The order of the low levels of BH₃⁶⁺ (triangle with a long tail, R = 1.25 bohr)

Two electrons move in the continuum around fixed nuclei: H(1), H(2) and H(3) form an equilateral triangle of side R, and B is a distance 2R beyond H(3), on the line from the triangle's centre, where R = 1.25. In atomic units Ĥ = h₁ + h₂ + 1/r₁₂, with h = −∇²/2 − 1/r_H(1) − 1/r_H(2) − 1/r_H(3) − 5/r_B. Energies omit the nuclear repulsion, 3·1/1.25 + 5/2.5 + 2·5/3.637 ≈ 7.150. The point group is C2v, with H(1) at (0, 0.63, −2.37), H(2) at (0, −0.63, −2.37), H(3) at (0, 0, −1.29) and B at (0, 0, 1.21). Levels are numbered 1¹A₁, 2¹A₁, … in each sector. How much of their order can be proved?

Bounds are rounded outwards (lower ones down, upper ones up). Gaps come from the printed numbers.

The states of h below −1.91 are counted by the eigenvalues above 1 of its Birman–Schwinger kernel. Expanding that in 1540 Sturmians, with a bound on the rest, shows that eigenvalue number 19 is at most 0.957, so there are only 18: 9×a₁ + 4×b₂ + 4×b₁ + a₂. Gaussian orbitals |i⟩ approximate those, and 8×a₁ + 3×b₂ + 3×b₁ + a₂ more allow for correlation. Bounds on their residuals prove h ≥ Σ eᵢ|i⟩⟨i| − 1.91(1 − P), where P projects on all 33. These are the main ones used below, with their radius about the centre of charge, their mean inverse distance from each kind of centre (which shows where they sit) and their e:

orbital | √⟨r²⟩ | ⟨1/r_H(1)⟩ | ⟨1/r_H(3)⟩ | ⟨1/r_B⟩ | e
1a₁ | 1.25 | 0.28 | 0.40 | 5.00 | −13.451
2a₁ | 1.18 | 0.40 | 0.68 | 1.07 | −4.363
1b₂ | 1.57 | 0.28 | 0.40 | 1.25 | −4.062
1b₁ | 1.57 | 0.28 | 0.40 | 1.25 | −4.061
3a₁ | 2.0 | 0.24 | 0.32 | 1.27 | −3.919
4a₁ | 2.0 | 0.93 | 1.18 | 0.50 | −3.823
5a₁ | 2.2 | 0.81 | 0.84 | 0.52 | −2.781
2b₂ | 2.2 | 0.63 | 0.67 | 0.43 | −2.730
2b₁ | 2.0 | 0.45 | 0.62 | 0.50 | −2.633

Without repulsion a configuration has its bare energy, the sum of its e. A state with an electron outside P is only known to lie above −13.451 − 1.91 = −15.361, a ceiling on every bound from these orbitals. Bazley's projection restores part of the repulsion: by Cauchy–Schwarz, 1/r₁₂ is at least the operator that is (Q r₁₂ Q)⁻¹ on a set Q of configurations and 0 elsewhere, so that replacement lowers every level. Here Q holds all 1089 products, and the true Ĥ in the same space gives upper bounds (42 s). Each gap is relative to the level's distance below the one-electron ion at −13.450.

level | leading configuration (uncertified) | its bare energy | lower | upper | gap
1¹A₁ | (1a₁)² 98% | −13.451 − 13.451 = −26.902 | −24.130 | −23.923 | 2.0%
1³A₁ | 1a₁ 2a₁ 61% | −13.451 − 4.363 = −17.814 | −17.114 | −17.109 | 0.14%
2¹A₁ | 1a₁ 2a₁ 51% | −13.451 − 4.363 = −17.814 | −17.095 | −17.087 | 0.22%
2³A₁ | 1a₁ 4a₁ 57% | −13.451 − 3.823 = −17.274 | −16.704 | −16.695 | 0.28%
3¹A₁ | 1a₁ 4a₁ 47% | −13.451 − 3.823 = −17.274 | −16.622 | −16.596 | 0.83%
1³B₂ | 1a₁ 1b₂ 95% | −13.451 − 4.062 = −17.513 | −16.471 | −16.459 | 0.40%
1³B₁ | 1a₁ 1b₁ 95% | −13.451 − 4.061 = −17.512 | −16.469 | −16.457 | 0.40%
1¹B₂ | 1a₁ 1b₂ 91% | −13.451 − 4.062 = −17.513 | −16.390 | −16.364 | 0.89%
1¹B₁ | 1a₁ 1b₁ 92% | −13.451 − 4.061 = −17.512 | −16.387 | −16.361 | 0.89%
3³A₁ | 1a₁ 3a₁ 92% | −13.451 − 3.919 = −17.370 | −16.384 | −16.372 | 0.41%
4¹A₁ | 1a₁ 3a₁ 92% | −13.451 − 3.919 = −17.370 | −16.277 | −16.243 | 1.2%
2³B₂ | 1a₁ 2b₂ 91% | −13.451 − 2.730 = −16.181 | −15.802 | −15.791 | 0.47%
2¹B₂ | 1a₁ 2b₂ 88% | −13.451 − 2.730 = −16.181 | −15.795 | −15.783 | 0.51%
4³A₁ | 1a₁ 5a₁ 91% | −13.451 − 2.781 = −16.232 | −15.767 | −15.737 | 1.3%
5¹A₁ | 1a₁ 5a₁ 85% | −13.451 − 2.781 = −16.232 | −15.737 | −15.696 | 1.8%
2³B₁ | 1a₁ 2b₁ 90% | −13.451 − 2.633 = −16.084 | −15.645 | −15.630 | 0.69%
2¹B₁ | 1a₁ 2b₁ 87% | −13.451 − 2.633 = −16.084 | −15.635 | −15.618 | 0.78%

The same calculation puts every other level at −15.361 or above, so exactly 9·1 + 8·3 = 33 states lie lower, counting each level's spin and spatial degeneracy. The proved order is 1¹A₁ < 1³A₁ < 2¹A₁ < 2³A₁ < 3¹A₁ < {1³B₂, 1³B₁} < {1¹B₂, 1¹B₁, 3³A₁} < 4¹A₁ < {2³B₂, 2¹B₂} < {4³A₁, 5¹A₁} < {2³B₁, 2¹B₁}, with overlapping enclosures in braces. Repulsion puts 2³A₁ below 1¹B₂, although 1a₁ 4a₁ starts 0.239 above 1a₁ 1b₂.

Separate Temple–Lehmann bounds with correlated Gaussians narrow 1¹A₁ to [−23.9318856, −23.9318500], 1³A₁ to [−17.11077, −17.10932], 2¹A₁ to [−17.0909, −17.0881], 3¹A₁ to [−16.6038, −16.5992], 1³B₂ to [−16.462104, −16.461453] and 4¹A₁ to [−16.2542, −16.2478].

Where one configuration makes up at least half of both a triplet and a singlet of the same symmetry, the best of these enclosures test Hund's rule. The means are those of the pure configuration in each spin:

configuration | levels | ⟨r₁₂⟩ | ⟨1/r₁₂⟩ | singlet − triplet | lower level
1a₁ 2a₁ | 1³A₁, 2¹A₁ | 1.39, 1.36 | 0.916, 1.06 | [0.01842, 0.02267] | triplet
1a₁ 1b₂ | 1³B₂, 1¹B₂ | 1.08, 1.02 | 1.13, 1.30 | [0.071453, 0.098104] | triplet
1a₁ 1b₁ | 1³B₁, 1¹B₁ | 1.07, 1.02 | 1.13, 1.30 | [0.070, 0.108] | triplet
1a₁ 3a₁ | 3³A₁, 4¹A₁ | 1.16, 1.12 | 1.04, 1.24 | [0.1178, 0.1362] | triplet
1a₁ 2b₂ | 2³B₂, 2¹B₂ | 2.82, 2.82 | 0.419, 0.430 | [−0.004, 0.019] | undecided
1a₁ 5a₁ | 4³A₁, 5¹A₁ | 2.86, 2.85 | 0.478, 0.515 | [0.000, 0.071] | undecided
1a₁ 2b₁ | 2³B₁, 2¹B₁ | 2.49, 2.49 | 0.485, 0.500 | [−0.005, 0.027] | undecided